H₄³⁺ as an irregular planar cluster, lowest π state: a lower bound from the local energy, built term by term

An electron moves around these fixed nuclei, with positions (x, y, z) in bohr:
  1: charge 1 at (−2.9, 0.7, 0)
  2: charge 1 at (−1.1, −2.3, 0)
  3: charge 1 at (0.4, 1.9, 0)
  4: charge 1 at (3.7, −0.3, 0)
E is the lowest level that is odd in z. In atomic units, without the constant repulsion between the nuclei, H = −∇²/2 + V, where V is the sum over the nuclei of −(charge)/(distance from the nucleus). The lowest such state is χ = z times a positive function, as it has no nodes beyond those that its symmetry forces. Since ∇²χ = 0, ∇²(χf) = χΔf, where Δf = ∇²f + 2∇χ·∇f/χ.
A variational calculation with many Gaussians gives E ≈ −0.8150 (computed). The task is to prove a lower bound without a basis set.

Terms that are alike share a coefficient, and are written as sums:
  Σ is over all the nuclei
  Σ_A is over nucleus 1
  Σ_B is over nucleus 2
  Σ_C is over nucleus 3
  Σ_D is over nucleus 4
  Σ_K is over the pair (1, 2), 3.5 apart
  Σ_L is over the pair (1, 3), 3.5 apart
  Σ_M is over the pair (3, 4), 4.0 apart
  Σ_N is over the pair (2, 3), 4.5 apart
  Σ_U is over the triple (2, 3, 4)
Inside a sum, a, b and d are the electron's distances from the first, second and third nucleus. So |∇a| = 1 and Δa = 4/a, and c = ∇a·∇b is the cosine of the angle between the directions to the two nuclei. Also r² = x² + y² + z².

The local energy of φ = χ exp(−S) is
  W = Hφ/φ = V + ΔS/2 − |∇S|²/2.
For any state ψ of this symmetry, integration by parts gives ⟨ψ|H − W|ψ⟩ = ∫|∇ψ − ψ∇φ/φ|²/2 ≥ 0, so E ≥ inf W (Barta's inequality). Here S must be finite inside the region. It may have cusps, but no kink across a surface, which would add a delta function to W. W is concave in the coefficients of S, so optimizing them is a convex problem with one constraint for each configuration, and only a few constraints are active. Adding a multiple of f to S changes W at the rate Δf/2 − ∇S·∇f. It can raise the best bound by at most its coefficient times the sum of these rates, weighted by the active constraints' Lagrange multipliers. Limits are for ε → 0⁺. Where W diverges, the constraint is that its leading coefficient is not negative, and the rates are those of that coefficient. The rates use the printed coefficients. Multipliers and optimized values are only computed. The multipliers add up to 1, apart from those where W diverges, and negligible ones are left out. “Proved” means that W ≥ the bound was verified for all configurations by interval arithmetic on boxes, with 1/r as a coordinate far away, and with each pole bounded through its coefficient. Proved bounds are rounded down, and the gaps and their percentages come from the bounds and E as printed.

Start with S = α Σ_A(a) + β Σ_B(a) + γ Σ_C(a) + δ Σ_D(a), a product of orbitals on all the nuclei. W's poles at the nuclei must not be negative, so α ≥ 1/2, β ≥ 1/2, γ ≥ 1/2 and δ ≥ 1/2. But far away all the ∇a are parallel, so |∇S|² tends to at least 4, and the best bound is only −2. S needs each cusp only near its own nucleus.

Each new term comes from a scan of simple ones, with additive constants sized from the variational calculation. Every candidate in turn is added, with all the coefficients roughly optimized, and one is picked by how close its bound comes to the computed E, with a penalty for a long formula. The other candidates shown are sampled afterwards, favouring those that gain, but leaving out any that beat it or nearly tie. Pairs of the candidates shown are tried too, though some may be skipped. A pair is kept only if it looks clearly better than those tried that include the term picked and have no tiny coefficient. The search also tries dropping a term that it added earlier, or changing any additive constant in it. These tries are reported only when they are adopted.

Round 1. About 340 candidates are tried for a term ηf, including these:
  f = Σ_M(ln(a² + b²)), Δf = Σ_M(20/(a² + b²) − 4a²/(a² + b²)² − 4b²/(a² + b²)² − 8abc/(a² + b²)²).
  f = Σ_M(ab/(1 + a + b)), Δf = Σ_M(4a/(b(1 + a + b)) + 4b/(a(1 + a + b)) + 2c/(1 + a + b) − 2a(3 + c)/(1 + a + b)² − 2b(3 + c)/(1 + a + b)² + 4ab(1 + c)/(1 + a + b)³).
  f = Σ_K(ln(a + b)), Δf = Σ_K(4/(a(a + b)) + 4/(b(a + b)) − 2(1 + c)/(a + b)²).
  f = Σ_B(a²/(10 + a)), Δf = Σ_B(10/(10 + a) − 8a/(10 + a)² + 2a²/(10 + a)³).
  f = ln(Σ(exp(−0.4a))), for which, with m for the sum, ∇m = Σ((−0.4 exp(−0.4a))∇a), Δm = Σ((0.16 − 1.6/a) exp(−0.4a)) and Δf = Δm/m − |∇m|²/m².
  f = Σ_L((a − b)²/(a + b)²), Δf = Σ_L(8(a − b)/(a(a + b)²) − 8(a − b)/(b(a + b)²) + 4(1 − c)/(a + b)² − 8(a − b)²/(a(a + b)³) − 8(a − b)²/(b(a + b)³) + 12(1 + c)(a − b)²/(a + b)⁴).
With all the coefficients optimized again:
  f | best η | bound
  Σ_M(ln(a² + b²)) | no gain (meaning under about 1% of what is left to gain)
  Σ_M(ab/(1 + a + b)) | 0.93 | −1.356
  Σ_K(ln(a + b)) | 0.80 | −1.693
  Σ_B(a²/(10 + a)) | −0.42 | −1.608
  ln(Σ(exp(−0.4a))) | −1.7 | −0.834
  Σ_L((a − b)²/(a + b)²) | −0.98 | −1.380
Keep ln(Σ(exp(−0.4a))), so that S = α Σ_A(a) + β Σ_B(a) + γ Σ_C(a) + δ Σ_D(a) + η ln(Σ(exp(−0.4a))).
With η = −1.66, δ = 0.05, γ = 0.147, β = 0.106 and α = 0.104, E ≥ −0.834 is proved, which leaves a gap of 0.019 to the computed E.
At the optimum, the active constraints are:
  (1) (−0.2, 0.1, 2.4), 3.1 from nucleus 3: multiplier 0.73
  (2) (1.4, 3.2, 0), 1.6 from nucleus 3: multiplier 0.12
  (3) (−4.1, 0.6, 0), 1.2 from nucleus 1: multiplier 0.09
  (4) (−1.5, −3.6, 0), 1.4 from nucleus 2: multiplier 0.06

Round 2. About 290 candidates are tried for a term ζf, including these:
  f = ln(Σ(a)), for which, with m for the sum, ∇m = Σ((1)∇a), Δm = Σ(4/a) and Δf = Δm/m − |∇m|²/m².
  f = Σ_C(ln(2 + a²)), Δf = Σ_C(10/(2 + a²) − 4a²/(2 + a²)²).
  f = ln(Σ(1/(10 + a)⁴)), for which, with m for the sum, ∇m = Σ((−4/(10 + a)⁵)∇a), Δm = Σ(20/(10 + a)⁶ − 16/(a(10 + a)⁵)) and Δf = Δm/m − |∇m|²/m².
  f = √(20 + r²), Δf = 5/√(20 + r²) − r²/((20 + r²)√(20 + r²)).
  f = ln(Σ(1/(5 + a)⁴)), for which, with m for the sum, ∇m = Σ((−4/(5 + a)⁵)∇a), Δm = Σ(20/(5 + a)⁶ − 16/(a(5 + a)⁵)) and Δf = Δm/m − |∇m|²/m².
With all the coefficients optimized again:
  f | rates at (1), (2), (3), (4) | weighted sum | best ζ | bound
  ln(Σ(a)) | 0.0021, −0.059, −0.069, −0.076 | −0.016 | −0.43 | −0.8291
  Σ_C(ln(2 + a²)) | −0.024, 0.17, −0.24, −0.24 | −0.033 | −0.16 | −0.8313
  ln(Σ(1/(10 + a)⁴)) | 0.015, 0.012, −0.053, −0.0098 | 0.0070 | 0.70 | −0.8307
  √(20 + r²) | 0.13, −0.17, −0.30, −0.27 | 0.031 | 0.39 | −0.8257
  ln(Σ(1/(5 + a)⁴)) | 0.056, −0.0088, −0.19, −0.095 | 0.017 | 0.13 | −0.8328
Keep √(20 + r²), so that S = α Σ_A(a) + β Σ_B(a) + γ Σ_C(a) + δ Σ_D(a) + η ln(Σ(exp(−0.4a))) + ζ√(20 + r²).
With ζ = 0.4, η = −2.19, δ = −0.07, γ = 0.019, β = −0.02 and α = −0.015, E ≥ −0.8262 is proved, which leaves a gap of 0.011.
At the optimum, the active constraints are:
  (1) (2.2, 3.4, 0), 2.3 from nucleus 3: multiplier 0.34
  (2) (−1.1, −0.2, 1.3), 2.4 from nucleus 1: multiplier 0.24
  (3) (−0.16, −0.09, 2.54), 3.3 from nucleus 3: multiplier 0.21
  (4) (−3.5, −1.6, 0), 2.4 from nucleus 1: multiplier 0.18
  (5) (0.7, −0.3, 0), 2.2 from nucleus 3: multiplier 0.03

Round 3. About 280 candidates are tried for a term κf, including these:
  f = xy/(20 + r²), Δf = 8r²xy/(20 + r²)³ − 18xy/(20 + r²)².
  f = Σ_K(a/(3 + b)), Δf = Σ_K(4/(a(3 + b)) − 4a/(b(3 + b)²) − 2c/(3 + b)² + 2a/(3 + b)³).
  f = Σ_M((a − b)²/(a + b)²), Δf = Σ_M(8(a − b)/(a(a + b)²) − 8(a − b)/(b(a + b)²) + 4(1 − c)/(a + b)² − 8(a − b)²/(a(a + b)³) − 8(a − b)²/(b(a + b)³) + 12(1 + c)(a − b)²/(a + b)⁴).
  f = ln(Σ_A(exp(−0.6a)) + Σ_B(exp(−0.6a)) + Σ_C(exp(−0.6a)) + 2 Σ_D(exp(−0.6a))).
  f = Σ_N(1/(a² + b²)), Δf = Σ_N(−20/(a² + b²)² + 8a²/(a² + b²)³ + 8b²/(a² + b²)³ + 16abc/(a² + b²)³).
  f = Σ_K(1/(5 + ab)), Δf = Σ_K(−4a/(b(5 + ab)²) − 4b/(a(5 + ab)²) − 2c/(5 + ab)² + 2a²/(5 + ab)³ + 2b²/(5 + ab)³ + 4abc/(5 + ab)³).
One more from the sample is left out, because its weighted sum of rates is unreliable.
With all the coefficients optimized again:
  f | rates at (1), (2), (3), (4), (5) | weighted sum | best κ | bound
  xy/(20 + r²) | −0.096, −0.0073, −0.00030, −0.081, 0.015 | −0.049 | −0.083 | −0.8224
  Σ_K(a/(3 + b)) | −0.015, 0.071, −0.011, 0.039, −0.034 | 0.016 | 0.17 | −0.8246
  Σ_M((a − b)²/(a + b)²) | 0.055, 0.0024, 0.022, 0.0063, 0.088 | 0.028 | 0.052 | −0.8245
  ln(Σ_A(exp(−0.6a)) + Σ_B(exp(−0.6a)) + Σ_C(exp(−0.6a)) + 2 Σ_D(exp(−0.6a))) | 0.12, −0.16, 0.084, −0.0020, −0.26 | 0.012 | 0.49 | −0.8213
  Σ_N(1/(a² + b²)) | 0.0056, −0.023, 0.0043, 0.0063, −0.050 | −0.0031 | −0.19 | −0.8254
  Σ_K(1/(5 + ab)) | 0.0052, −0.015, 0.0050, −0.00043, −0.0081 | −0.0011 | no gain
Keep ln(Σ_A(exp(−0.6a)) + Σ_B(exp(−0.6a)) + Σ_C(exp(−0.6a)) + 2 Σ_D(exp(−0.6a))), so that S = α Σ_A(a) + β Σ_B(a) + γ Σ_C(a) + δ Σ_D(a) + η ln(Σ(exp(−0.4a))) + ζ√(20 + r²) + κ ln(Σ_A(exp(−0.6a)) + Σ_B(exp(−0.6a)) + Σ_C(exp(−0.6a)) + 2 Σ_D(exp(−0.6a))).
With κ = 0.5, ζ = 0.38, η = −3.16, δ = −0.045, γ = −0.033, β = −0.055 and α = −0.027, E ≥ −0.8215 is proved, which leaves a gap of 0.0065.
At the optimum, the active constraints are:
  (1) (0.3, 2.4, 2.5), 2.6 from nucleus 3: multiplier 0.39
  (2) (−4.53, −0.8, 0), 2.2 from nucleus 1: multiplier 0.26
  (3) (1.3, 0, 1.4), 2.5 from nucleus 3: multiplier 0.24
  (4) (−0.9, 0, 0), 2.1 from nucleus 1: multiplier 0.11

Round 4. About 280 candidates are tried for a term νf, including these:
  f = xy/√(20 + r²), Δf = 3r²xy/((20 + r²)²√(20 + r²)) − 9xy/((20 + r²)√(20 + r²)).
  f = Σ_D(√(20 + a²)), Δf = Σ_D(5/√(20 + a²) − a²/((20 + a²)√(20 + a²))).
  f = Σ_M(ln(20 + ab)), Δf = Σ_M(4a/(b(20 + ab)) + 4b/(a(20 + ab)) + 2c/(20 + ab) − a²/(20 + ab)² − b²/(20 + ab)² − 2abc/(20 + ab)²).
  f = Σ_L(ln(a² + b²)), Δf = Σ_L(20/(a² + b²) − 4a²/(a² + b²)² − 4b²/(a² + b²)² − 8abc/(a² + b²)²).
  f = Σ_M((a − b)³), Δf = Σ_M(−12a²/b + 48a + 12b²/a − 48b − 12ac + 12bc).
  f = Σ_B(ln(5 + a²)), Δf = Σ_B(10/(5 + a²) − 4a²/(5 + a²)²).
  f = ln(Σ(1/(5 + a)⁴)).
With all the coefficients optimized again:
  f | rates at (1), (2), (3), (4) | weighted sum | best ν | bound
  xy/√(20 + r²) | −0.073, −0.33, 0.032, −0.013 | −0.11 | −0.0092 | −0.8205
  Σ_D(√(20 + a²)) | −0.086, −0.60, 0.46, 0.35 | −0.041 | no gain
  Σ_M(ln(20 + ab)) | −0.024, −0.14, 0.090, 0.15 | −0.0077 | −0.036 | −0.8212
  Σ_L(ln(a² + b²)) | −0.13, −0.22, 0.023, 0.83 | −0.011 | no gain
  Σ_M((a − b)³) | −3.7, 0.40, −1.9, −0.81 | −1.9 | −0.000049 | −0.8212
  Σ_B(ln(5 + a²)) | −0.15, −0.096, 0.074, 0.41 | −0.021 | no gain
  ln(Σ(1/(5 + a)⁴)) | 0.13, 0.12, −0.078, −0.28 | 0.032 | 0.095 | −0.8199
Keep ln(Σ(1/(5 + a)⁴)), so that S = α Σ_A(a) + β Σ_B(a) + γ Σ_C(a) + δ Σ_D(a) + η ln(Σ(exp(−0.4a))) + ζ√(20 + r²) + κ ln(Σ_A(exp(−0.6a)) + Σ_B(exp(−0.6a)) + Σ_C(exp(−0.6a)) + 2 Σ_D(exp(−0.6a))) + ν ln(Σ(1/(5 + a)⁴)).
With ν = 0.1, κ = 0.4, ζ = 0.35, η = −3.04, δ = −0.044, γ = −0.01, β = −0.0355 and α = −0.018, E ≥ −0.8201 is proved, which leaves a gap of 0.0051.
At the optimum, the active constraints with the largest multipliers are:
  (1) (0.8, 1.2, 3.3), 3.4 from nucleus 3: multiplier 0.52
  (2) (−1.5, −0.2, 1), 1.9 from nucleus 1: multiplier 0.15
  (3) (0.3, 1.8, 1.8), 1.8 from nucleus 3: multiplier 0.1
  (4) (1.2, −0.1, 0), 2.2 from nucleus 3: multiplier 0.08

Round 5. About 270 candidates are tried for a term τf, including these:
  f = ln(Σ_A(exp(−0.6a)) + Σ_B(exp(−0.6a)) + 0.5 Σ_C(exp(−0.6a)) + Σ_D(exp(−0.6a))).
  f = Σ_M(1/(20 + ab)), Δf = Σ_M(−4a/(b(20 + ab)²) − 4b/(a(20 + ab)²) − 2c/(20 + ab)² + 2a²/(20 + ab)³ + 2b²/(20 + ab)³ + 4abc/(20 + ab)³).
  f = Σ_U(abd/(a + b + d)³).
  f = Σ_L(ab/(a + b)), Δf = Σ_L(4a/(b(a + b)) + 4b/(a(a + b)) + 2c/(a + b) − 2a(3 + c)/(a + b)² − 2b(3 + c)/(a + b)² + 4ab(1 + c)/(a + b)³).
  f = ln(Σ_A(exp(−a)) + Σ_B(exp(−a)) + 0.5 Σ_C(exp(−a)) + Σ_D(exp(−a))).
With all the coefficients optimized again:
  f | best τ | bound
  ln(Σ_A(exp(−0.6a)) + Σ_B(exp(−0.6a)) + 0.5 Σ_C(exp(−0.6a)) + Σ_D(exp(−0.6a))) | 0.20 | −0.8189
  Σ_M(1/(20 + ab)) | 0.52 | −0.8198
  Σ_U(abd/(a + b + d)³) | no gain
  Σ_L(ab/(a + b)) | no gain
  ln(Σ_A(exp(−a)) + Σ_B(exp(−a)) + 0.5 Σ_C(exp(−a)) + Σ_D(exp(−a))) | 0.030 | −0.8193
Keep ln(Σ_A(exp(−0.6a)) + Σ_B(exp(−0.6a)) + 0.5 Σ_C(exp(−0.6a)) + Σ_D(exp(−0.6a))), so that S = α Σ_A(a) + β Σ_B(a) + γ Σ_C(a) + δ Σ_D(a) + η ln(Σ(exp(−0.4a))) + ζ√(20 + r²) + κ ln(Σ_A(exp(−0.6a)) + Σ_B(exp(−0.6a)) + Σ_C(exp(−0.6a)) + 2 Σ_D(exp(−0.6a))) + ν ln(Σ(1/(5 + a)⁴)) + τ ln(Σ_A(exp(−0.6a)) + Σ_B(exp(−0.6a)) + 0.5 Σ_C(exp(−0.6a)) + Σ_D(exp(−0.6a))).
With τ = 0.2, ν = 0.09, κ = 0.3, ζ = 0.35, η = −3.22, δ = −0.05, γ = −0.025, β = −0.0367 and α = −0.0112, E ≥ −0.819 is proved, which leaves a gap of 0.0040.

So far, S = −0.0112 Σ_A(a) − 0.0367 Σ_B(a) − 0.025 Σ_C(a) − 0.05 Σ_D(a) − 3.22 ln(Σ(exp(−0.4a))) + 0.35√(20 + r²) + 0.3 ln(Σ_A(exp(−0.6a)) + Σ_B(exp(−0.6a)) + Σ_C(exp(−0.6a)) + 2 Σ_D(exp(−0.6a))) + 0.09 ln(Σ(1/(5 + a)⁴)) + 0.2 ln(Σ_A(exp(−0.6a)) + Σ_B(exp(−0.6a)) + 0.5 Σ_C(exp(−0.6a)) + Σ_D(exp(−0.6a)))
gives E ≥ −0.819. The gap is 0.49% of the binding energy, −E.

The search went further. Those steps are left out, as each gained little or was not proved, but they did lead to a better bound. The best one proved is E ≥ −0.8187, which leaves a gap of 0.0037, and comes from
  S = −0.007 Σ_A(a) − 0.0294 Σ_B(a) − 0.0048 Σ_C(a) − 0.063 Σ_D(a) − 2.99 ln(Σ(exp(−0.4a))) + 0.36√(20 + r²) + 0.2 ln(Σ_A(exp(−0.6a)) + Σ_B(exp(−0.6a)) + Σ_C(exp(−0.6a)) + 2 Σ_D(exp(−0.6a))) + 0.08 ln(Σ(1/(5 + a)⁴)) + 0.2 ln(Σ_A(exp(−0.6a)) + Σ_B(exp(−0.6a)) + 0.5 Σ_C(exp(−0.6a)) + Σ_D(exp(−0.6a))) + 0.002 Σ_M((a − b)²).